What does it cost to align the spins of Lu⁵³⁺?

Lu⁵³⁺ (argon-like lutetium) has 18 electrons and a fixed nucleus, with H = Σᵢ(−½∇ᵢ² − 71/rᵢ) + W (continuum, nonrelativistic, atomic units), where W sums 1/rᵢⱼ over 153 pairs. Bound the lowest energy E(S) at total spin S = 0, 1, 3, 4, 5, 7, 8 and 9, and compare it with the ground state's, E₀.

Bounds, including those on the percentage cost of full polarization, are rounded outwards (lower ones down, upper ones up). Gaps and percentages come from the printed numbers.

The Hartree–Fock determinant [Ne] 3s² 3p⁶ ¹S gives E₀ ≤ −11101. A multiplet of spin S or more has a component with 9 + S electrons up and 9 − S down, which fill levels separately. Without W, shell n holds n² of each at −2520.5/n²:

S | up, by shell | down, by shell | Σ 1/(2n²) | E(S) ≥
0 | 1 + 4 + 4 | 1 + 4 + 4 | 22/9 | −12323
1 | 1 + 4 + 5 | 1 + 4 + 3 | 22/9 | −12323
3 | 1 + 4 + 7 | 1 + 4 + 1 | 22/9 | −12323
4 | 1 + 4 + 8 | 1 + 4 | 22/9 | −12323
5 | 1 + 4 + 9 | 1 + 3 | 19/8 | −11973
7 | 1 + 4 + 9 + 2 | 1 + 1 | 35/16 | −11028
8 | 1 + 4 + 9 + 3 | 1 | 67/32 | −10555
9 | 1 + 4 + 9 + 4 | 0 | 13/8 | −8192

This already excludes S ≥ 7 for the ground state. Smearing the 18 electrons to Gaussians of width s lowers their repulsion, and their difference from a screening charge (charges q shaped like exp(−r²/a²)) has a positive Coulomb energy. Dropping that square gives Onsager's inequality W ≥ Σᵢu(rᵢ) − D, with u(r) = maxₛ[Σq erf(r/√(a² + s²))/r − 1/(√(2π)s)] and D = ΣΣqq′/√(π(a² + a′²)). That leaves independent electrons, whose lowest levels we add up. In −½∇² − 71/r + u with no condition on the spin, (q, a) = (1.8, 0.021), (6.6, 0.062), (9.4, 0.18) gives D ≤ 1215.53 and, per electron, the lower bounds 1s² −2312.38, 2s² −492.02, 2p⁶ −479.78, 3s² −195.81, 3p⁶ −190.87, so E₀ ≥ −10024.32 − 1215.53 ≥ −11240.

Refitting the screening for each S, and taking a determinant of that spin, brackets each excitation energy:

S | determinant | E(S) ≤ | E(S) ≥ | E(S) − E₀
0 | [Ne] 3s² 3p⁶ | −11101 | −11240 | 0 to 139
1 | [Ne] 3s² 3p⁵ 3d | −11093 | −11232 | 0 to 147
3 | [Ne] 3s² 3p³ 3d³ | −11078 | −11215 | 0 to 162
4 | [Ne] 3s 3p³ 3d⁴ | −11067 | −11202 | 0 to 173
5 | 1s² 2s² 2p⁵ 3s 3p³ 3d⁵ | −10777 | −10904 | 197 to 463
7 | 1s² 2s² 2p³ 3s 3p³ 3d⁵ 4s 4p | −10030 | −10135 | 966 to 1210
8 | 1s² 2s 2p³ 3s 3p³ 3d⁵ 4s 4p² | −9638 | −9731 | 1370 to 1602
9 | 1s 2s 2p³ 3s 3p³ 3d⁵ 4s 4p³ | −7405 | −7472 | 3629 to 3835

Here are the certificates for four of these rows. For S = 4, (q, a) = (1.9, 0.022), (6.9, 0.066), (9.1, 0.17) and D ≤ 1262.55 (the unrounded sum of self-energies near 65.5, 288, 194 and cross terms near 213, 114, 389). For S = 5, (q, a) = (1.9, 0.022), (6.2, 0.067), (9.8, 0.17) and D ≤ 1206.00 (the unrounded sum of self-energies near 65.5, 229, 225 and cross terms near 188, 123, 375). For S = 8, (q, a) = (1.6, 0.021), (3, 0.055), (8.2, 0.14), (5.2, 0.32) and D ≤ 941.59 (the unrounded sum of self-energies near 48.6, 65.3, 192, 33.7 and cross terms near 92.0, 105, 29.3, 185, 54.2, 138). For S = 9, (q, a) = (1, 0.028), (3.1, 0.063), (8.4, 0.15), (5.4, 0.33) and D ≤ 807.30 (the unrounded sum of self-energies near 14.2, 60.9, 188, 35.3 and cross terms near 50.7, 62.1, 18.4, 181, 56.2, 141). Lower bounds on the filled levels:

subshell | S = 4 | S = 5 | S = 8 | S = 9
1s | 1↑ 1↓ −2309.96 | 1↑ 1↓ −2317.76 | 1↑ 1↓ −2349.34 | 1↑ −2379.72
2s | 1↑ 1↓ −488.61 | 1↑ 1↓ −492.18 | 1↑ −511.07 | 1↑ −521.29
2p | 3↑ 3↓ −476.30 | 3↑ 2↓ −480.66 | 3↑ −502.06 | 3↑ −514.56
3s | 1↑ −194.24 | 1↑ −195.16 | 1↑ −202.70 | 1↑ −206.10
3p | 3↑ −189.16 | 3↑ −190.24 | 3↑ −198.63 | 3↑ −202.55
3d | 4↑ −180.47 | 5↑ −181.72 | 5↑ −191.62 | 5↑ −195.72
4s | empty | empty | 1↑ −106.66 | 1↑ −108.02
4p | empty | empty | 2↑ −104.73 | 3↑ −106.26

So E(4) ≥ −9938.54 − 1262.55 ≥ −11202, E(5) ≥ −9697.66 − 1206.00 ≥ −10904, E(8) ≥ −8788.74 − 941.59 ≥ −9731 and E(9) ≥ −6663.84 − 807.30 ≥ −7472. As −10904 > −11101, every ground state of Lu⁵³⁺ has S ≤ 4. S = 4 is not excluded: its determinant is 34 above the best one, but its gap is 135. Between neighbouring rows the bounds prove E(4) < E(5), E(5) < E(7), E(7) < E(8) and E(8) < E(9).

Each gap, split by evaluating the steps in the determinant, against its exchange energy X (uncertified):

S | gap | smearing loss | dropped square | the rest | X | gap/X
0 | 139 | 63 | 74 | 2 | 154 | 0.90
1 | 139 | 63 | 74 | 2 | 155 | 0.90
3 | 137 | 62 | 74 | 1 | 158 | 0.87
4 | 135 | 61 | 73 | 1 | 161 | 0.84
5 | 127 | 57 | 69 | 1 | 157 | 0.81
7 | 105 | 46 | 58 | 1 | 145 | 0.72
8 | 93 | 40 | 51 | 2 | 142 | 0.65
9 | 67 | 25 | 40 | 2 | 125 | 0.54

From S = 0 to 9 the antiparallel pairs, which no Fermi hole keeps apart, go from 81 to 0, and the smearing loss from 41% to 20% of X. Full polarization costs between 32.6% and 34.2% of the total binding energy.